A one-dimensional cluster A₂B₂C with contact forces

The real line holds two bosons A of mass 3, two bosons B of mass 1 and a fixed centre C. H = Σpᵢ²/2mᵢ + Σgᵢⱼδ(xᵢ − xⱼ) over ten pairs (ħ = 1), where g(AA) = 1, g(AB) = −4, g(AC) = −1, g(BB) = −3 and g(BC) = 1. Is A₂B₂C stable, and where is the bottom E of its spectrum?

Decimal bounds are rounded outwards (lower ones down, upper ones up). Percentages come from the printed bounds.

A pair of reduced mass μ has the cusp exp(−κ|x|), with κ = −μg: κ(AA) = −1 × 3/2 = −3/2, κ(AB) = 4 × 3/4 = 3, κ(AC) = 1 × 3 = 3, κ(BB) = 3 × 1/2 = 3/2 and κ(BC) = −1 × 1 = −1. So AB is bound at −½ × 3 × 4 = −6, AC is bound at −½ × 3 × 1 = −3/2 and B₂ is bound at −½ × 3/2 × 3 = −9/4.

Share each particle's kinetic energy equally among its attractive pairs (three for A, three for B), which then have reduced masses μ(AB) = 9/4, μ(AC) = 9 and μ(BB) = 3/2. Dropping the AA and BC repulsion leaves E ≥ −Σμg²/2 = −351/4 = −87.7500.

Barta: E is at least the least Hψ/ψ of any positive ψ. The product ψ of the ten cusps cancels every δ, and decays in each gap at the rate a = Σκ of the pairs spanning it. With vᵢ = −∂ᵢ ln ψ/mᵢ, the 16 orderings up to reflection have
ordering | a | v | Hψ/ψ = −Σ½mv² | probability
AABBC | 15/2, 18, 25/2, 4 | −5/2, −7/2, 11/2, 17/2, 0 | −79 | 0.0258
AABCB | 15/2, 18, 25/2, 13/2 | −5/2, −7/2, 11/2, 0, 13/2 | −64 | 0.0159
AACBB | 15/2, 18, 10, 13/2 | −5/2, −7/2, 0, 7/2, 13/2 | −55 | 0.0199
ABABC | 15/2, 8, 25/2, 4 | −5/2, −1/2, −3/2, 17/2, 0 | −49 | 0.0582
ABACB | 15/2, 8, 25/2, 13/2 | −5/2, −1/2, −3/2, 0, 13/2 | −34 | 0.0358
ABBAC | 15/2, 8, 11/2, 4 | −5/2, −1/2, 5/2, 1/2, 0 | −13 | 0.1322
ABBCA | 15/2, 8, 11/2, 15/2 | −5/2, −1/2, 5/2, 0, 5/2 | −22 | 0.0705
ABCAB | 15/2, 8, 8, 13/2 | −5/2, −1/2, 0, 1/2, 13/2 | −31 | 0.0559
ABCBA | 15/2, 8, 8, 15/2 | −5/2, −1/2, 0, 1/2, 5/2 | −19 | 0.0242
ACABB | 15/2, 11/2, 10, 13/2 | −5/2, 0, −3/2, 7/2, 13/2 | −40 | 0.0651
ACBAB | 15/2, 11/2, 8, 13/2 | −5/2, 0, −5/2, 1/2, 13/2 | −34 | 0.0813
BAABC | 13/2, 8, 25/2, 4 | −13/2, −1/2, −3/2, 17/2, 0 | −61 | 0.0671
BAACB | 13/2, 8, 25/2, 13/2 | −13/2, −1/2, −3/2, 0, 13/2 | −46 | 0.0413
BABAC | 13/2, 8, 11/2, 4 | −13/2, −1/2, 5/2, 1/2, 0 | −25 | 0.1525
BACAB | 13/2, 8, 8, 13/2 | −13/2, −1/2, 0, 1/2, 13/2 | −43 | 0.0323
BBAAC | 13/2, 10, 11/2, 4 | −13/2, −7/2, 3/2, 1/2, 0 | −31 | 0.1220
The least value, in AABBC, proves E ≥ −79. The probabilities go as 1/Πa, halved for ABCBA and BACAB with no separate mirror image, and averaging with their unrounded values gives E ≤ −34.0269.

The v need not be a gradient. Squaring ∂ᵢ + mᵢvᵢ proves E ≥ −max Σ½mv² whenever the separation speeds of two neighbours, before and after their exchange, add up to at least −2g: −2 for AA, 8 for AB, 2 for AC, 6 for BB and −2 for BC. The centre C keeps v = 0. The optimum rounds to this, with v reversed and negated in mirror images.
ordering | v | Σ½mv²
AABBC | −1.28, −2.28, 3.65, 6.65, 0 | 39.0277
AABCB | −2.03, −3.03, 4.06, 0, 4.65 | 39.00575
AACBB | −2.29, −3.29, 0, 2.06, 5.06 | 39.0259
ABABC | −2.87, −1.28, 0.79, 7.06, 0 | 39.0325
ABACB | −3.77, −2.2, −1.29, 0, 5.06 | 39.0373
ABBAC | −4.43, −2.76, 0.24, 1.97, 0 | 39.0963
ABBCA | −2.47, 0.49, 3.49, 0, 3.97 | 39.0028
ABCAB | −3.2, −1.06, 0, 0.71, 6.69 | 39.056
ABCBA | −3.51, −1.49, 0, 1.49, 3.51 | 39.1804
ACABB | −2.78, 0, −1.29, 3.26, 6.26 | 38.99635
ACBAB | −3.6, 0, −3.06, 0.39, 5.43 | 39.0924
BAABC | −6.04, 0.37, −0.63, 6.33, 0 | 39.07595
BAACB | −7.07, −0.64, −1.64, 0, 4.33 | 39.0157
BABAC | −7.91, −1.58, 0.56, 1.6, 0 | 39.02545
BACAB | −6.22, −0.36, 0, 0.36, 6.22 | 39.0772
BBAAC | −7.08, −4.08, 1.78, 0.78, 0 | 39.0516
In BAABC, for instance, BA has 6.41 + 1.59 = 8 with ABABC, AA has 2 × (−1) = −2, AB has 6.96 + 1.04 = 8 with BABAC and BC has −6.33 + 4.33 = −2 with BAACB. Hence E ≥ −39.1804.

For an upper bound, let the rate in a gap depend freely on the two groups that it separates: a = 8.6 for A–AB₂C, 6.6 for B–A₂BC, 4.5 for C–A₂B₂, 15.9 for A₂–B₂C, 9.5 for AB–ABC, 8 for AC–AB₂, 10.6 for B₂–A₂C and 11.4 for BC–A₂B.
ordering | probability, rounded to sum to 1 | v | Σ½mv² | contacts Σga
AABBC | 0.0411 | −43/15, −73/30, 4.5, 6.9, 0 | 55.14 | 8.6 − 63.6 − 34.2 + 4.5 = −84.7
AABCB | 0.0281 | −43/15, −73/30, 4.5, 0, 6.6 | 53.11 | 8.6 − 63.6 + 11.4 + 6.6 = −37
AACBB | 0.0302 | −43/15, −73/30, 0, 4, 6.6 | 50.99 | 8.6 − 15.9 + 10.6 − 19.8 = −16.5
ABABC | 0.0689 | −43/15, −0.9, −19/30, 6.9, 0 | 37.14 | −34.4 − 38 − 45.6 + 4.5 = −113.5
ABACB | 0.0470 | −43/15, −0.9, −19/30, 0, 6.6 | 35.11 | −34.4 − 38 − 11.4 + 6.6 = −77.2
ABBAC | 0.0982 | −43/15, −0.9, 1.5, 7/6, 0 | 15.90 | −34.4 − 28.5 − 32 − 4.5 = −99.4
ABBCA | 0.0514 | −43/15, −0.9, 1.5, 0, 43/15 | 26.18 | −34.4 − 28.5 + 8 − 8.6 = −63.5
ABCAB | 0.0564 | −43/15, −0.9, 0, 29/30, 6.6 | 35.91 | −34.4 + 9.5 − 9.5 − 26.4 = −60.8
ABCBA | 0.0216 | −43/15, −0.9, 0, 0.9, 43/15 | 25.46 | −34.4 + 9.5 + 9.5 − 34.4 = −49.8
ACABB | 0.0600 | −43/15, 0, −13/15, 4, 6.6 | 43.23 | −8.6 − 8 − 42.4 − 19.8 = −78.8
ACBAB | 0.0669 | −43/15, 0, −1.5, 29/30, 6.6 | 36.63 | −8.6 + 8 − 38 − 26.4 = −65
BAABC | 0.0898 | −6.6, −29/30, −19/30, 6.9, 0 | 47.59 | −26.4 + 9.5 − 45.6 + 4.5 = −58
BAACB | 0.0612 | −6.6, −29/30, −19/30, 0, 6.6 | 45.56 | −26.4 + 9.5 − 11.4 + 6.6 = −21.7
BABAC | 0.1279 | −6.6, −29/30, 1.5, 7/6, 0 | 26.35 | −26.4 − 38 − 32 − 4.5 = −100.9
BACAB | 0.0367 | −6.6, −29/30, 0, 29/30, 6.6 | 46.36 | −26.4 − 9.5 − 9.5 − 26.4 = −71.8
BBAAC | 0.1146 | −6.6, −4, 13/15, 7/6, 0 | 32.95 | −19.8 − 42.4 + 8 − 4.5 = −58.7
The unrounded entries give E ≤ −35.9343, and sums of 3, 8 and 24 such functions, with identical particles told apart and then symmetrized, give −36.2218, −36.5054 and −36.6686 (2.9 s).

Against E ≤ −36.6686, relative gaps are 139% for shared kinetic energy, 115% for Barta and 6.5% for the unrounded v, whose bound is −39.0482 (30 ms). Dropping the AA repulsion lowers that to −41.962. Dropping the BC repulsion lowers that to −43.433.

The same bound on the fragments gives thresholds of at least −37.5936 for C + A₂B₂, at least −19.9808 for AC + AB₂, at least −18.8415 for A + AB₂C, at least −15.4202 for B + A₂BC, at least −13.2426 for BC + A₂B, at least −12.8354 for AB + ABC, at least −4.3334 for B₂ + A₂C and at least −2.2501 for A₂ + B₂C. The upper bound is not below the value for C + A₂B₂, so stability is left open.